Building a superpotential for a Woods–Saxon well, one function at a time

In the continuum in three dimensions, H = −21∇² + V(r), in MeV and fm, with V(r) = −50/(1 + e^((r − 4)/0.5)). Bound the lowest level E with ℓ = 0 and with ℓ = 1 by factorizing H. Errors are relative to the binding energy.

Bounds are rounded outwards (lower ones down, upper ones up). Errors come from the printed numbers, unless stated otherwise.

For ℓ = 0 and any φ(r), let A = d/dr − 1/r + φ. On reduced radial functions H = 21A†A + L, where L = V + 21(φ′ + 2φ/r − φ²), so E ≥ inf L (Barta), as A†A ≥ 0. If the solution of Au = 0 has a finite norm and energy, it gives the upper bound ⟨L⟩. Maximizing inf L is a convex problem. Of 27 candidate terms, each step adds the one that does best and can be rounded and proved in interval arithmetic, with near ties going to the shorter formula. A few of the others, picked by rank, are compared with it, using unrounded and uncertified optima. The tables give each step's bounds, L at a few radii, and the time to round and prove the lower bound. Errors are measured from the middle of the node count's interval.

1. Alone, r/(100 + r²) leaves an error of 8.5%. Using r e^(−0.01r²) instead would make it about the same, and using r e^(−0.1r) instead would make it 1.2 times as large. With φ = 23r/(100 + r²), L = 1449/(100 + r²) − 50/(1 + e^(2r − 8)) − 12075r²/(100 + r²)² ≥ −40.8, tightest at r ≈ 2.6. Here u = r (100 + r²)^(−23/2).
2. Adding r/√(4 + r²) removes 41% of the error. That gain would be 84% as large with r e^(−0.25r²), under 1% with 1/√r and under 1% with a constant. With φ = 37r/(100 + r²) − 0.4r/√(4 + r²), L = −25.2/√(4 + r²) − 3.36r²/(4 + r²) + 2331/(100 + r²) + 8.4r²/(4 + r²)^(3/2) − 50/(1 + e^(2r − 8)) + 621.6r²/((100 + r²)√(4 + r²)) − 30303r²/(100 + r²)² ≥ −39.5, tightest at r ≈ 2.7.
3. Adding r e^(−0.5r) removes 16% of the error. That gain would be 89% as large with r e^(−r²), 69% with 1/(10 + r) and 53% with 1/r. With φ = 55r/(100 + r²) − 1.35r/√(4 + r²) + 0.41r e^(−0.5r), φ′ = −55(10 + r)(r − 10)/(100 + r²)² − 5.4/(4 + r²)^(3/2) + 0.205(2 − r)e^(−0.5r) and L ≥ −39.2, tightest at r ≈ 1.1 and 2.6.

A validated node count gives −37.60 < E < −37.59.
step | lower | error | upper | error | L(0.4) | L(1.3) | L(2.2) | L(3.1) | L(5) | time
1 | −40.8 | 8.5% | −36.5 | 2.9% | −35.7 | −37.5 | −40.2 | −39.3 | −13.7 | 20 ms
2 | −39.5 | 5.1% | u ∉ L² | – | −39.0 | −38.0 | −38.9 | −38.7 | −18.9 | 60 ms
3 | −39.2 | 4.3% | u ∉ L² | – | −37.0 | −38.9 | −38.9 | −38.1 | −18.9 | 0.1 s

Refitting without one term multiplies the final unrounded error by 2.6 (r/(100 + r²)), 1.6 (r/√(4 + r²)) and 1.2 (r e^(−0.5r)).

For ℓ = 1, L = V + 21(φ′ + 4φ/r − φ²).

1. Alone, r e^(−0.01r²) leaves an error of 15%. Using r/(100 + r²) instead would make it about the same, and using r e^(−0.1r) instead would make it 1.2 times as large. With φ = 0.3r e^(−0.01r²), L = 31.5e^(−0.01r²) − 0.126r²e^(−0.01r²) − 1.89r²e^(−0.02r²) − 50/(1 + e^(2r − 8)) ≥ −30.6, tightest at r ≈ 3.0.
2. Adding r/√(4 + r²) removes 37% of the error. That gain would be 82% as large with r/(4 + r²). With φ = 0.45r e^(−0.01r²) − 0.5r/√(4 + r²), L = 47.25e^(−0.01r²) − 0.189r²e^(−0.01r²) − 4.2525r²e^(−0.02r²) − 52.5/√(4 + r²) + 9.45r²e^(−0.01r²)/√(4 + r²) − 5.25r²/(4 + r²) + 10.5r²/(4 + r²)^(3/2) − 50/(1 + e^(2r − 8)) ≥ −29.1, tightest at r ≈ 0 and 3.0.
3. Adding e^(−0.1r) removes 19% of the error. That gain would be 93% as large with 1/(10 + r). With φ = 0.56r e^(−0.01r²) − 1.1r/√(4 + r²) + 0.21e^(−0.1r), φ′ = 0.0112(50 − r²)e^(−0.01r²) − 4.4/(4 + r²)^(3/2) − 0.021e^(−0.1r) and L ≥ −28.6, tightest at r ≈ 2.8.

A validated node count gives −26.51 < E < −26.50.
step | lower | error | upper | error | L(0.9) | L(1.9) | L(2.7) | L(3.6) | L(5) | time
1 | −30.6 | 15% | u ∉ L² | – | −20.3 | −25.7 | −30.0 | −27.2 | −12.5 | 50 ms
2 | −29.1 | 9.8% | u ∉ L² | – | −27.1 | −26.4 | −28.6 | −26.4 | −15.8 | 70 ms
3 | −28.6 | 7.9% | u ∉ L² | – | −26.4 | −28.1 | −28.5 | −25.4 | −15.4 | 0.1 s

At step 3 the dual optimum (uncertified), the lowest-energy distribution that these terms can't rule out, puts probabilities 0.08, 0.82 and 0.10 at r ≈ 1.35, 2.79 and 7.66. Its ⟨r⟩ ≈ 3.16 and ⟨V⟩ ≈ −41.6 compare with the true 2.77 and −42.2.